Nucleation of superconductivity at a surface in a reversing magnetic field

The linearized Ginzburg–Landau operator H = −∂²/∂x² + (−i∂/∂y − A(x))² acts in the continuum half-plane, with ∂ψ/∂x = ½ψ at x = 0. The field B = A′ is −1 for 0 < x < 2 and 1 for x > 2, and A(0) = 0. Enclose E, the bottom of the spectrum.

Bounds are rounded outwards (lower ones down, upper ones up), and the least values of G and the parabolas' minima are rounded down. Gaps come from the printed numbers.

Here A = −x and x − 4 in turn. For ψ = e^(iky)f(x), the potential for f is (A − k)², with lowest level E(k).

From above, take f = 27 + 12x − 4x² on 0 < x < 4.5, and 0 elsewhere.
x | ∫f² | ∫f′² | ∫Af² | ∫A²f²
0 to 2 | 11402/5 | 224/3 | −36814/15 | 117032/35
2 to 4.5 | 2875/2 | 1720/3 | −43375/24 | 447875/168
The best k is ⟨A⟩ ≈ −1.1462, with energy 0.1743 + 1.6164 − 1.3138 + 0.0980 (the last from the boundary), so E ≤ 0.575.

At k = −1.2, for any continuous F, expanding ∫(f′ + Ff)² ≥ 0 bounds E(k) by the least of G = F′ − F² + (A + 1.2)².
x | F | G | least
0 to 0.25 | −0.5 − 0.16x | 1.03 − 2.56x + 0.9744x² | 0.450
0.25 to 0.5 | −0.59 + 0.2x | 1.2919 − 2.164x + 0.96x² | 0.449
0.5 to 0.75 | −0.69 + 0.4x | 1.3639 − 1.848x + 0.84x² | 0.450
0.75 to 1 | −0.75 + 0.48x | 1.3575 − 1.68x + 0.7696x² | 0.447
1 to 1.25 | −0.75 + 0.48x | 1.3575 − 1.68x + 0.7696x² | 0.440
1.25 to 1.5 | −0.7 + 0.44x | 1.39 − 1.784x + 0.8064x² | 0.420
1.5 to 1.75 | −0.58 + 0.36x | 1.4636 − 1.9824x + 0.8704x² | 0.448
1.75 to 2 | −0.16 + 0.12x | 1.5344 − 2.3616x + 0.9856x² | 0.420
2 to 2.25 | −0.24 + 0.16x | 7.9424 − 5.5232x + 0.9744x² | 0.448
2.25 to 2.5 | −0.78 + 0.4x | 7.6316 − 4.976x + 0.84x² | 0.441
2.5 to 2.75 | −1.18 + 0.56x | 7.0076 − 4.2784x + 0.6864x² | 0.432
2.75 to 3 | −1.51 + 0.68x | 6.2399 − 3.5464x + 0.5376x² | 0.439
3 to 3.25 | −1.75 + 0.76x | 5.5375 − 2.94x + 0.4224x² | 0.444
3.25 to 3.5 | −1.75 + 0.76x | 5.5375 − 2.94x + 0.4224x² | 0.421
above 3.5 | −2.24 + 0.9x | 3.7224 − 1.568x + 0.19x² | 0.487
The boundary term has the right sign, as F(0) = −0.5 ≥ −0.5, so E(−1.2) ≥ 0.420, against an uncertified estimate of 0.529.

Outside −4.5 ≤ k ≤ 2.5, |A − k| ≥ 2.5 for 0 ≤ x ≤ 2. Any zero of A − k then has 2.5 magnetic lengths of uniform field on each side. Cut out with Neumann ends, that oscillator starts above 0.98|B|, and the potential is higher everywhere else, so E(k) ≥ 0.98. In between, E(k) − k² is a minimum of functions linear in k, so it's concave and lies above its chords. Fine step potentials bound E(k) at each node:
k | E(k) ≥ | parabola below E back to the last node (rounded) | its minimum
−4.5 | 9.464 | – | –
−1.7 | 0.696 | k² + 3.0686k + 3.0226 | 0.696 at −1.7
−1.3 | 0.535 | k² + 2.5975k + 2.2218 | 0.535 at −1.3
−1.2 | 0.529 | k² + 2.4400k + 2.0170 | 0.528 at −1.22
−1 | 0.551 | k² + 2.3100k + 1.8610 | 0.526 at −1.16
−0.7 | 0.663 | k² + 2.0733k + 1.6243 | 0.551 at −1
0 | 0.985 | k² + 1.1600k + 0.9850 | 0.648 at −0.58
1.2 | 0.999 | k² − 1.1883k + 0.9850 | 0.631 at 0.59
2.5 | 0.999 | k² − 3.7000k + 3.9990 | 0.576 at 1.85
The weakest stretch, −1.2 to −1, gives E ≥ 0.526.

Finite elements at k = −1.196 give E ≤ 0.529228. Adding nodes where the bound is weakest, with each E(k) bounded to five places:
nodes | weakest k | lower | gap/max abs(B) | seconds
2 | −0.40 | −7.4 | 7.9 | 0.5
4 | 1.25 | −0.6 | 1.1 | 0.8
7 | −1.25 | 0.490 | 0.039 | 1
11 | −1.19 | 0.52906 | 1.7e-4 | 2
12 | −1.20 | 0.529154 | 7.4e-5 | 2
With 12 nodes, the parabolas stay above the unrounded upper bound outside [−1.22, −1.16], so any minimizing k lies there.

At k = −1.196, ⟨x⟩ ≈ 1.85, ⟨(A − k)²⟩ ≈ 0.288 and E″ ≈ 1.2, and the regions hold 0.5662 and 0.4338 of the state (uncertified). The band dips at least 0.470 below the bulk Landau level 1.